Ground state of 25 particles with the Yukawa repulsion exp(−2r)/r on a ring torus

25 identical classical particles lie on the torus (ρ − 1.5)² + z² = 1 (ρ is the distance from the z axis). Each of the 300 pairs adds v = exp(−2r)/r, with r the straight-line distance. Enclose the lowest energy E₀ over all configurations.

Bounds are rounded outwards (lower ones down, upper ones up). Gaps come from the printed bounds.

The tangent in r² at r = 3.61 gives v ≥ 0.0010358 − 6.3932×10⁻⁵r² (rounded outwards). All points lie in a ball of squared radius 6.25, so Σ_pairs r² ≤ 3906.25, and E₀ ≥ 0.06. A regular 25-gon at ρ = 2.5 has the distances 0.627, 1.243, 1.841, 2.409, 2.939, 3.423, 3.853, 4.222, 4.524, 4.755, 4.911, 4.99. Unrounded, they give v = 0.456, 0.0669, 0.0137, 0.00336, 0.000953, 0.000311, 0.000117, 5.10×10⁻⁵, 2.60×10⁻⁵, 1.56×10⁻⁵, 1.10×10⁻⁵, 9.28×10⁻⁶, so E₀ ≤ 13.6.

The best of 600 numerical descents (point group C1), with its particles grouped by place on the meridian, and with distances and energies from the unrounded positions:
particles | ρ | z | azimuths φ (°) | nearest r | Σv within
1 | 0.556 | 0.331 | 88 | 1.532 | 0
7 | 1.17 to 2.13 | 0.78 to 0.99 | 39 94 148 193 245 298 338 | 1.4 to 1.49 | 0.2159
11 | 2.29 to 2.5 | −0.61 to 0.42 | 0 31 65 96 127 163 198 227 262 290 326 | 1.36 to 1.51 | 0.3833
4 | 1.38 to 1.94 | −0.99 to −0.9 | 57 136 246 357 | 1.43 to 1.51 | 0.0321
2 | 1.01 to 1.04 | −0.89 to −0.87 | 195 308 | 1.36 to 1.39 | 0.0194
Pairs between rows add 0.1230 (1 with 2), 0.0416 (1 with 3), 0.0406 (1 with 4), 0.0272 (1 with 5), 0.6506 (2 with 3), 0.0662 (2 with 4), 0.0534 (2 with 5), 0.4352 (3 with 4), 0.1591 (3 with 5), 0.1409 (4 with 5). The total, verified and rounded up, gives E₀ ≤ 2.389.

Let K(x, x′) = Σ_m K_m(s, s′) cos m(φ − φ′), s being the place on the meridian. If each K_m is a positive semidefinite form in a few functions of s, then Σ_ij K, with i = j included, is a sum of squares. Subtracting it and sharing the one-body terms among the pairs gives E₀ ≥ 300 min [v − 2K(x, x′) + W(x) + W(x′)] with W = −K(x, x)/24. With functions adapted to the trial configuration above, a semidefinite program picks K at sampled positions, and the minimum is then bounded rigorously on small cells that cover all positions. Its dual, the relaxed optimum, is a pair distribution that no configuration need have. The table gives its (uncertified) particle count and mean z in zones cut midway between the rows above. Gaps are relative to 25a|v′(a)| = 3.62, with a = 1.46 the median nearest distance.
functions for m = 0, 1, … | relaxed optimum | lower bound | gap | seconds
4 3 1 1 | 0.04 at 0.25, 12.16 at 0.86, 0.77 at −0.5, 11.96 at −0.85, 0.07 at −0.83 | 0.84 | 43% | 5.2
6 4 3 2 1 1 | 1.08 at 0.33, 8.65 at 0.85, 7.09 at −0.09, 7.16 at −0.89, 1.02 at −0.73 | 1.679 | 20% | 4.6
8 7 5 4 3 3 2 1 | 0.54 at 0.54, 6.19 at 0.93, 11.52 at −0.01, 5.49 at −0.96, 1.26 at −0.64 | 2.251 | 3.8% | 5.1
12 9 9 7 6 5 4 4 3 2 1 1 | 0.7 at 0.37, 6.88 at 0.89, 11.18 at −0.07, 4.51 at −0.93, 1.73 at −0.81 | 2.338 | 1.4% | 9.2
13 12 11 11 9 7 6 6 5 4 3 2 2 1 1 | 0.61 at 0.37, 7.1 at 0.88, 11.16 at −0.09, 4.56 at −0.94, 1.57 at −0.79 | 2.347 | 1.2% | 15

Of the best kernel's gap of 0.042 (with shares from unrounded values), 23% is the trial's Σ_ij K, led by m = 1 (5%), m = 2 (5%) and m = 5 (3%). Passing from sampled positions to whole cells loses 16%, and the rest is pairs above the minimum.

In all, 2.347 ≤ E₀ ≤ 2.389, a gap of 1.2% against the tangent's 64%.